Do the charges −1, −0.95 and 1.2 bind at masses 1, 2/3 and 1/2?

In the 3D continuum (ħ = 1), three particles with masses 1, 2/3 and 1/2 and charges −1, −0.95 and 1.2 have
H = p₁²/2 + 3p₂²/4 + p₃² + 0.95/r₁₂ − 1.2/r₁₃ − 1.14/r₂₃.
E is the bottom of the spectrum at zero total momentum.

Final and intermediate bounds are rounded outwards (lower ones down, upper ones up), with their coefficients rounded in the safe direction. Percentages come from the printed numbers.

1. The threshold. The atom 13 has reduced mass 1/3 and energy −0.24 and the atom 23 has reduced mass 2/7 and energy −3249/17500, so binding means E < −0.24. Far away, particle 2 feels −0.19/r, which guarantees some binding but not how much.

2. One exponential. Any state's mean energy bounds E from above. Put r₁₂ = x + y, r₁₃ = x + z, r₂₃ = y + z, with volume r₁₂r₁₃r₂₃ dx dy dz. For the weight exp(−αx − βy − γz), let Π = αβγ. In units of 1/Π³, the overlap (the integral of 1) is 2(α + β + γ)(αβ + αγ + βγ) − 4Π, and the integral of 1/r₁₂ is 2α²β² + (α + β + γ)Π. By parts, ψ = e^(−F) has ⟨p²⟩ = ⟨∇²F⟩/2. Between two exponentials with exponents a, b and a′, b′ at a particle, its p² gives (a + b)(a′ + b′) − (ab′ + a′b)(1 − cos θ), with θ the angle there, and the integral of 1 − cos θ₁ is 4α²(β + γ). Take ψ = exp(−r₁₂/2 − 7r₁₃ − 3r₂₃/2).
ψ² has (α, β, γ) = (15, 4, 17), Π = 1020 and overlap 2·36·383 − 4·1020 = 23496. 1/r₁₂ gives 2·60² + 36720 = 43920, 1/r₁₃ gives 2·255² + 36720 = 166770 and 1/r₂₃ gives 2·68² + 36720 = 45968.
Then p₁² gives (1/2)·43920 + 7·166770 = 1189350, p₂² gives (1/2)·43920 + (3/2)·45968 = 90912 and p₃² gives 7·166770 + (3/2)·45968 = 1236342. The kinetic energy is (1/2)·1189350 + (3/4)·90912 + 1236342 = 1899201 and the net attraction is −0.95·43920 + 1.2·166770 + 1.14·45968 = 210803.52.
Multiplying the exponents by λ gives ⟨H⟩ ≤ 80.8309λ² − 8.97188λ. At λ ≈ 0.05550, E ≤ −8.97188²/(4·80.8309) ≤ −0.24895. That is 3.7% below −0.24.

3. Two exponentials. Take ψ = φ + 0.9χ, with φ = exp(−r₁₂ − 8r₁₃ − r₂₃) and χ = exp(r₁₂ − 5r₁₃ − 7r₂₃).
φ² has (α, β, γ) = (18, 4, 18), Π = 1296 and overlap 2·40·468 − 4·1296 = 32256. 1/r₁₂ gives 2·72² + 51840 = 62208, 1/r₁₃ gives 2·324² + 51840 = 261792 and 1/r₂₃ gives 2·72² + 51840 = 62208.
Then p₁² gives 62208 + 8·261792 = 2156544, p₂² gives 62208 + 62208 = 124416 and p₃² gives 8·261792 + 62208 = 2156544. The kinetic energy is (1/2)·2156544 + (3/4)·124416 + 2156544 = 3328128 and the net attraction is −0.95·62208 + 1.2·261792 + 1.14·62208 = 325969.92.
φχ has (α, β, γ) = (13, 8, 21), Π = 2184 and overlap 2·42·545 − 4·2184 = 37044. 1/r₁₂ gives 2·104² + 91728 = 113360, 1/r₁₃ gives 2·273² + 91728 = 240786 and 1/r₂₃ gives 2·168² + 91728 = 148176. The three 1 − cos θ give 19604, 8704 and 37044.
Then p₁² gives 36·37044 + 3·19604 = 1392396, p₂² gives 12·37044 − 6·8704 = 392304 and p₃² gives 108·37044 − 61·37044 = 1741068. The kinetic energy is (1/2)·1392396 + (3/4)·392304 + 1741068 = 2731494 and the net attraction is −0.95·113360 + 1.2·240786 + 1.14·148176 = 350171.84.
χ² has (α, β, γ) = (8, 12, 24), Π = 2304 and overlap 2·44·576 − 4·2304 = 41472. 1/r₁₂ gives 2·96² + 101376 = 119808, 1/r₁₃ gives 2·192² + 101376 = 175104 and 1/r₂₃ gives 2·288² + 101376 = 267264.
Then p₁² gives −119808 + 5·175104 = 755712, p₂² gives −119808 + 7·267264 = 1751040 and p₃² gives 5·175104 + 7·267264 = 2746368. The kinetic energy is (1/2)·755712 + (3/4)·1751040 + 2746368 = 4437504 and the net attraction is −0.95·119808 + 1.2·175104 + 1.14·267264 = 400988.16.
Relative to φ², the other two have the weights 1.8·(54/91)³ ≈ 0.3761228 and 0.81·(9/16)³ ≈ 0.1441626. The sums are about 52167.80 for the norm, 4995227 for the kinetic energy and 515485.0 for the attraction.
Multiplying the exponents by λ gives ⟨H⟩ ≤ 95.7531λ² − 9.88128λ. At λ ≈ 0.05160, E ≤ −9.88128²/(4·95.7531) ≤ −0.25492.

Result: E ≤ −0.25492. The system is bound by at least 0.25492 − 0.24 = 0.01492, or about 6.2% of the atom's binding energy. A large basis gives −0.25991 (uncertified), so the proof finds about 75% of the binding.
Step 3's state has ⟨1/r₁₂⟩ ≤ 0.121, ⟨1/r₁₃⟩ ≈ 0.373 and ⟨1/r₂₃⟩ ≈ 0.155. So it stays below −0.24 while the coefficient of 1/r₁₂ is under 0.95 + 0.01492/0.121 ≥ 1.07.

Second case. Three particles with masses 1, 2/3 and 1/2 and charges −1, −1.05 and 1.2 have
H = p₁²/2 + 3p₂²/4 + p₃² + 1.05/r₁₂ − 1.2/r₁₃ − 1.26/r₂₃.

1. The threshold. The atom 13 has reduced mass 1/3 and energy −0.24 and the atom 23 has reduced mass 2/7 and energy −0.2268, so binding means E < −0.24. Far away, particle 2 feels −0.21/r, which guarantees some binding but not how much.

2. One exponential. Take ψ = exp(−r₁₃ − r₂₃/2).
ψ² has (α, β, γ) = (2, 1, 3), Π = 6 and overlap 2·6·11 − 4·6 = 108. 1/r₁₂ gives 2·2² + 36 = 44, 1/r₁₃ gives 2·6² + 36 = 108 and 1/r₂₃ gives 2·3² + 36 = 54.
Then p₁² gives 108, p₂² gives (1/2)·54 = 27 and p₃² gives 108 + (1/2)·54 = 135. The kinetic energy is (1/2)·108 + (3/4)·27 + 135 = 837/4 and the net attraction is −1.05·44 + 1.2·108 + 1.26·54 = 151.44.
Multiplying the exponents by λ gives ⟨H⟩ ≤ 1.9375λ² − 1.40222λ. At λ ≈ 0.3619, E ≤ −1.40222²/(4·1.9375) ≤ −0.25370. That is 5.7% below −0.24.

3. Two exponentials. Take ψ = φ + χ, with φ = exp(−r₁₂ − 9r₁₃ − 2r₂₃) and χ = exp(−4r₁₃ − 9r₂₃).
φ² has (α, β, γ) = (20, 6, 22), Π = 2640 and overlap 2·48·692 − 4·2640 = 55872. 1/r₁₂ gives 2·120² + 126720 = 155520, 1/r₁₃ gives 2·440² + 126720 = 513920 and 1/r₂₃ gives 2·132² + 126720 = 161568.
Then p₁² gives 155520 + 9·513920 = 4780800, p₂² gives 155520 + 2·161568 = 478656 and p₃² gives 9·513920 + 2·161568 = 4948416. The kinetic energy is (1/2)·4780800 + (3/4)·478656 + 4948416 = 7697808 and the net attraction is −1.05·155520 + 1.2·513920 + 1.26·161568 = 656983.68.
φχ has (α, β, γ) = (14, 12, 24), Π = 4032 and overlap 2·50·792 − 4·4032 = 63072. 1/r₁₂ gives 2·168² + 201600 = 258048, 1/r₁₃ gives 2·336² + 201600 = 427392 and 1/r₂₃ gives 2·288² + 201600 = 367488. The three 1 − cos θ give 28224, 21888 and 59904.
Then p₁² gives 40·63072 − 4·28224 = 2409984, p₂² gives 27·63072 − 9·21888 = 1505952 and p₃² gives 143·63072 − 89·59904 = 3687840. The kinetic energy is (1/2)·2409984 + (3/4)·1505952 + 3687840 = 6022296 and the net attraction is −1.05·258048 + 1.2·427392 + 1.26·367488 = 704954.88.
χ² has (α, β, γ) = (8, 18, 26), Π = 3744 and overlap 2·52·820 − 4·3744 = 70304. 1/r₁₂ gives 2·144² + 194688 = 236160, 1/r₁₃ gives 2·208² + 194688 = 281216 and 1/r₂₃ gives 2·468² + 194688 = 632736.
Then p₁² gives 4·281216 = 1124864, p₂² gives 9·632736 = 5694624 and p₃² gives 4·281216 + 9·632736 = 6819488. The kinetic energy is (1/2)·1124864 + (3/4)·5694624 + 6819488 = 11652888 and the net attraction is −1.05·236160 + 1.2·281216 + 1.26·632736 = 886738.56.
Relative to φ², the other two have the weights 2·(55/84)³ ≈ 0.5614101 and (55/78)³ ≈ 0.3505938. The sums are about 115929.4 for the norm, 15164220 for the kinetic energy and 1363638 for the attraction.
Multiplying the exponents by λ gives ⟨H⟩ ≤ 130.806λ² − 11.7626λ. At λ ≈ 0.04496, E ≤ −11.7626²/(4·130.806) ≤ −0.26443.

Result: E ≤ −0.26443. The system is bound by at least 0.26443 − 0.24 = 0.02443, or about 10.2% of the atom's binding energy. A large basis gives −0.27160 (uncertified), so the proof finds about 77% of the binding.
Step 3's state has ⟨1/r₁₂⟩ ≤ 0.149, ⟨1/r₁₃⟩ ≈ 0.331 and ⟨1/r₂₃⟩ ≈ 0.229. So it stays below −0.24 while the coefficient of 1/r₁₂ is under 1.05 + 0.02443/0.149 ≥ 1.21.